Two-electron density-matrix bounds for thiirene (C₂H₂S) with C–S at 2.2 Å, (10e, 10o)

The model geometry is planar C2v, with these bond lengths in Å: C1–C2 1.28; each C–S 1.84; C1–H1, C2–H2 1.08. Angle: H1–C1–C2 152°. From there C1–S and C2–S are set to 2.2 Å, with the other exactly given coordinates fixed. H is the Coulomb Hamiltonian of 10 electrons in the 10 natural orbitals of a ¹A₁ CASSCF/cc-pVDZ solution, with 10 inner orbitals (6 a₁, 2 b₁, 2 b₂) kept full. This finite model is defined by its integrals in double precision, and its lower bounds say nothing about the continuum.

Orbitals (C2v labels; main atomic weights):
1 (a₁): σ(C–H); H 1s 42%, C 2p 36%
2 (b₂): σ(C–H); H 1s 39%, C 2p 34%
3 (b₂): mixed; S 3p 76%, C 2p 18%
4 (b₁): π(C1–C2); C 2p 99%
5 (a₁): σ(C–S); C 2p 56%, S 3p 36%
6 (b₂): σ*(C–C, C–S); C 2p 60%, S 3p 23%
7 (a₂): π*(C1–C2); C 2p 100%
8 (a₁): σ*(C–S); S 3p 61%, C 2p 28%
9 (a₁): σ*(C–H); H 1s 56%, C 2p 21%
10 (b₂): σ*(C–H); H 1s 55%, C 2p 29%

The determinant Φ with occupations |2222200000⟩ lies at −474.2792 hartree. E is H's lowest singlet eigenvalue, in millihartree (mEh) from there, and −E will be called the correlation energy. How closely does each positivity condition bound E, and what does it forbid?

Energy bounds are rounded outwards (lower ones down, upper ones up). The gaps and percentages that follow come from the printed numbers, and are rounded down where marked ≥.

⟨H⟩ is linear in the one- and two-electron density matrices (the moments), so its minimum under conditions that every state obeys is a lower bound, here certified in interval arithmetic. The minimizing moments are called the optimum. With annihilators a, occupations n = a†a and their total N, ⟨B†B⟩ ≥ 0 for any linear combination B of monomials aa (D), a†a† (Q) or a†a (G). For aaa (T1) or a†aa (T2), the three-electron terms cancel in ⟨B†B + BB†⟩ ≥ 0. The moments are spin-invariant, and obey the sum rules ⟨X(N − 10)⟩ = ⟨XS_z⟩ = 0 for X = 1 or a†a. So the 10 electrons form 15 singlet and 30 triplet pairs, as do the 10 holes. The 803 distinct moments fill blocks of these sizes.
operators | A₁ | A₂ | B₁ | B₂
D, Q, spin 0 | 22 | 8 | 8 | 17
D, Q, spin 1 | 12 | 8 | 8 | 17
G, spin 0 | 34 | 16 | 16 | 34
G, spin 1 | 34 | 16 | 16 | 34
T1, spin 1/2 | 100 | 65 | 65 | 100
T1, spin 3/2 | 32 | 28 | 28 | 32
T2, spin 1/2 | 304 | 196 | 196 | 304
T2, spin 3/2 | 132 | 93 | 93 | 132

H couples Φ by V = 144 mEh to a function with occupations |2212110100⟩ that lies Δ = 760 above it, so those two alone reach about Δ/2 − √(V² + Δ²/4) = −26. Full CI (5,048 ¹A₁ functions) gives a state Ψ with the leading weights |2222200000⟩ 0.868, |2212110100⟩ 0.028, |2220202000⟩ 0.025, |2221111000⟩ 0.013, |2202220000⟩ 0.010, |2222000200⟩ 0.010 and occupations 1.979, 1.978, 1.933, 1.919, 1.911, 0.092, 0.082, 0.068, 0.020, 0.018. Ψ proves E ≤ −148.214 and is numerically exact, so a lower bound's gap to that is its own slack. Among cheaper upper bounds, CISD (110 functions) gives −134.0, CISDT (550 functions) gives −136.2 and CISDTQ (1,740 functions) gives −147.55.

In the ladder, Pauli caps each spin orbital at one electron. An eigenvalue is the least value of a condition's mean square over B with coefficients of norm 1, and the last column has those below −10⁻⁵ of the next two conditions, at each optimum.
conditions | E ≥ | gap | gap over −E | seconds | eigenvalues
D | −7609 | 7460.786 | 5034% | 0.2 | Q −4.0, G −20
D+Pauli | −4385 | 4236.786 | 2859% | 0.2 | Q −1.0, G −7.7
DQ | −2066 | 1917.786 | 1294% | 0.2 | G −4.0, T1 −0.50
DG | −186.1 | 37.886 | 26% | 0.3 | Q −0.068, T1 −0.068
DQG | −176.4 | 28.186 | 19% | 0.3 | T1 −0.017, T2 −0.027
DQG+T1 | −158.60 | 10.386 | 7.0% | 1 | T2 −0.0067
DQG+T2 | −149.950 | 1.736 | 1.2% | 7.5 | T1 −0.00002
DQG+T1+T2 | −149.949 | 1.735 | 1.2% | 8.8 | –

D alone lets orbital 2 [σ(C–H)] hold 4.76 electrons, and Pauli closes 43% of the D gap.

The D+Pauli optimum violates Q, for example on orbitals 1, 2 [σ(C–H)]. For B = a†₁↑a†₂↓, B†B = (1−n₁↑)(1−n₂↓) = 1 − n₁↑ − n₂↓ + n₁↑n₂↓ has the mean 0.004 in Ψ, but −0.982 in that optimum. In all, Q closes 55% of the D+Pauli gap. Imposing this inequality alone gives E ≥ −4307, or 3.4% of the gain from Q. All of Q on these 2 orbitals gives E ≥ −3578, or 35% of that gain.

The DQ optimum violates G, for example on orbitals 8 [σ*(C–S)] and 10 [σ*(C–H)]. For B = a†₈↑a₁₀↑, B†B = (1−n₈↑)n₁₀↑ = n₁₀↑ − n₈↑n₁₀↑ has the mean 0.008 in Ψ, but −0.705 in that optimum. In all, G closes 99% of the DQ gap. Imposing this inequality alone gives E ≥ −2063, or 0.2% of the gain from G. All of G on these 2 orbitals gives E ≥ −2062, or 0.2% of that gain.

The DG optimum violates Q, for example on orbitals 3 [mixed] and 6 [σ*(C–C, C–S)]. Take B₁ = a†₆↑a†₆↓ and B₂ = a†₃↑a†₃↓.
rounded mean of | Ψ | DG
B₁†B₁ = (1−n₆↑)(1−n₆↓) = 1 − n₆↑ − n₆↓ + n₆↑n₆↓ | 0.930 | 0.930
B₂†B₂ = (1−n₃↑)(1−n₃↓) = 1 − n₃↑ − n₃↓ + n₃↑n₃↓ | 0.016 | 0.007
B₁†B₂ = a₆↓a₆↑a†₃↑a†₃↓ = a†₃↑a†₃↓a₆↓a₆↑ | −0.103 | −0.136
In the last column the cross term's size exceeds the Cauchy–Schwarz limit √(0.930×0.007) = 0.081. For B = B₁ + 5B₂, ⟨B†B⟩ = 0.930 + 25×0.007 − 10×0.136 = −0.255, against 0.300 in Ψ. In all, Q closes 26% of the DG gap. Imposing this 2×2 block alone gives E ≥ −185.9, or 2.1% of the gain from Q. All of Q on these 2 orbitals gives E ≥ −185.6, or 5.2% of that gain.

The DQG optimum violates T1, for example on orbitals 4 [π(C1–C2)], 5 [σ(C–S)], 6 [σ*(C–C, C–S)], 7 [π*(C1–C2)] and 8 [σ*(C–S)]. Take B₁ = a₈↑a₇↓a₆↑ and B₂ = a₈↑a₅↑a₄↓ (braces are anticommutators).
rounded mean of | Ψ | DQG
{B₁†, B₁} = n₆↑n₇↓n₈↑ + (1−n₆↑)(1−n₇↓)(1−n₈↑) = 1 − n₆↑ − n₇↓ − n₈↑ + n₆↑n₇↓ + n₆↑n₈↑ + n₇↓n₈↑ | 0.894 | 0.910
{B₂†, B₂} = n₄↓n₅↑n₈↑ + (1−n₄↓)(1−n₅↑)(1−n₈↑) | 0.013 | 0.002
{B₁†, B₂} = [n₈↑ + (1−n₈↑)]a†₆↑a†₇↓a₅↑a₄↓ = a†₆↑a†₇↓a₅↑a₄↓ | −0.065 | −0.090
In the last column the cross term's size exceeds the Cauchy–Schwarz limit √(0.910×0.002) = 0.043. For B = B₁ + 7B₂, ⟨B†B + BB†⟩ = 0.910 + 49×0.002 − 14×0.090 = −0.252, against 0.621 in Ψ. In all, T1 closes 63% of the DQG gap. Imposing this 2×2 block alone gains next to nothing. All of T1 on these 5 orbitals gives E ≥ −175.6, or 4.5% of the gain from T1.

The DQG optimum violates T2, for example on orbitals 4 [π(C1–C2)], 5 [σ(C–S)], 6 [σ*(C–C, C–S)], 7 [π*(C1–C2)] and 8 [σ*(C–S)]. Take B₁ = a†₄↓a₈↑a₆↑ and B₂ = a†₇↓a₈↑a₅↑.
rounded mean of | Ψ | DQG
{B₁†, B₁} = (1−n₄↓)n₆↑n₈↑ + n₄↓(1−n₆↑)(1−n₈↑) = n₄↓ − n₄↓n₆↑ − n₄↓n₈↑ + n₆↑n₈↑ | 0.894 | 0.907
{B₂†, B₂} = n₅↑(1−n₇↓)n₈↑ + (1−n₅↑)n₇↓(1−n₈↑) | 0.011 | 0.002
{B₁†, B₂} = [n₈↑ + (1−n₈↑)]a†₆↑a†₇↓a₅↑a₄↓ = a†₆↑a†₇↓a₅↑a₄↓ | −0.065 | −0.090
In the last column the cross term's size exceeds the Cauchy–Schwarz limit √(0.907×0.002) = 0.043. For B = B₁ + 7B₂, ⟨B†B + BB†⟩ = 0.907 + 49×0.002 − 14×0.090 = −0.255, against 0.523 in Ψ. In all, T2 closes 94% of the DQG gap. Imposing this 2×2 block alone gains next to nothing. All of T2 on these 5 orbitals gives E ≥ −174.6, or 6.8% of the gain from T2.

The DQG+T1 optimum violates T2, for example on orbitals 1, 2 [σ(C–H)], 4 [π(C1–C2)] and 9, 10 [σ*(C–H)]. Take B₁ = a†₁₀↓a₉↑a₄↑, B₂ = a†₉↓a₁₀↑a₄↑, B₃ = a†₂↓a₄↑a₁↑ and B₄ = a†₁↓a₄↑a₂↑.
rounded mean of | Ψ | DQG+T1
{B₁†, B₁} = n₄↑n₉↑(1−n₁₀↓) + (1−n₄↑)(1−n₉↑)n₁₀↓ = n₁₀↓ + n₄↑n₉↑ − n₄↑n₁₀↓ − n₉↑n₁₀↓ | 0.00674 | 0.00664
{B₂†, B₂} = n₄↑(1−n₉↓)n₁₀↑ + (1−n₄↑)n₉↓(1−n₁₀↑) | 0.00567 | 0.00569
{B₃†, B₃} = n₁↑(1−n₂↓)n₄↑ + (1−n₁↑)n₂↓(1−n₄↑) | 0.00585 | 0.00494
{B₄†, B₄} = (1−n₁↓)n₂↑n₄↑ + n₁↓(1−n₂↑)(1−n₄↑) | 0.00556 | 0.00372
{B₁†, B₂} = −[n₄↑ + (1−n₄↑)]a†₉↑a†₉↓a₁₀↓a₁₀↑ = −a†₉↑a†₉↓a₁₀↓a₁₀↑ | −0.00345 | −0.00363
{B₁†, B₃} = −[n₄↑ + (1−n₄↑)]a†₂↓a†₉↑a₁₀↓a₁↑ = −a†₂↓a†₉↑a₁₀↓a₁↑ | 0.00086 | 0.00116
{B₁†, B₄} = −[n₄↑ + (1−n₄↑)]a†₁↓a†₉↑a₁₀↓a₂↑ = −a†₁↓a†₉↑a₁₀↓a₂↑ | −0.00005 | 0.00009
{B₂†, B₃} = −[n₄↑ + (1−n₄↑)]a†₂↓a†₁₀↑a₉↓a₁↑ = −a†₂↓a†₁₀↑a₉↓a₁↑ | −0.00005 | 0.00009
{B₂†, B₄} = −[n₄↑ + (1−n₄↑)]a†₁↓a†₁₀↑a₉↓a₂↑ = −a†₁↓a†₁₀↑a₉↓a₂↑ | 0.00086 | 0.00116
{B₃†, B₄} = −[n₄↑ + (1−n₄↑)]a†₁↑a†₁↓a₂↓a₂↑ = −a†₁↑a†₁↓a₂↓a₂↑ | −0.00409 | −0.00385
For B = B₁ + B₂ − 2B₃ − 2B₄, the last column gives ⟨B†B + BB†⟩ = 0.00664 + 0.00569 + 4×0.00494 + 4×0.00372 − 2×0.00363 − 4×0.00116 − 4×0.00009 − 4×0.00009 − 4×0.00116 − 8×0.00385 = −0.00109, against 0.01195 in Ψ. In all, T2 closes 83% of the DQG+T1 gap. Imposing this 4×4 block alone gains next to nothing. All of T2 on these 5 orbitals gains next to nothing.

The optima's moments, here and above, are uncertified. In this selection, n with no arrow counts both spins, and S is an orbital's spin.
rounded mean of | Ψ | DQG+T1+T2 | DQG+T1 | DQG | DQ
n₁ | 1.979 | 1.979 | 1.975 | 1.974 | 1.000
n₂ | 1.978 | 1.978 | 1.974 | 1.970 | 1.000
n₃ | 1.933 | 1.929 | 1.918 | 1.901 | 1.000
n₄ | 1.919 | 1.916 | 1.908 | 1.900 | 1.000
n₅ | 1.911 | 1.907 | 1.904 | 1.903 | 1.000
n₆ | 0.092 | 0.096 | 0.106 | 0.105 | 1.000
n₇ | 0.082 | 0.085 | 0.090 | 0.099 | 1.000
n₈ | 0.068 | 0.072 | 0.084 | 0.096 | 1.000
n₉ | 0.020 | 0.021 | 0.022 | 0.027 | 1.000
n₁₀ | 0.018 | 0.018 | 0.019 | 0.025 | 1.000
a†₇↑a†₇↓a₄↓a₄↑ | −0.164 | −0.165 | −0.166 | −0.167 | −0.071
a†₆↑a†₆↓a₃↓a₃↑ | −0.103 | −0.106 | −0.118 | −0.133 | 0.003
a†₈↑a†₈↓a₅↓a₅↑ | −0.103 | −0.106 | −0.119 | −0.136 | 0.001
S₅·S₈ | −0.016 | −0.016 | −0.019 | −0.021 | 0.001
S₃·S₆ | −0.016 | −0.016 | −0.018 | −0.020 | −0.009

So −149.949 ≤ E ≤ −148.214. CISD provably holds at least 134.0/176.4 ≥ 75.9% of the correlation energy by DQG, and 134.0/149.949 ≥ 89.3% by DQG+T1+T2.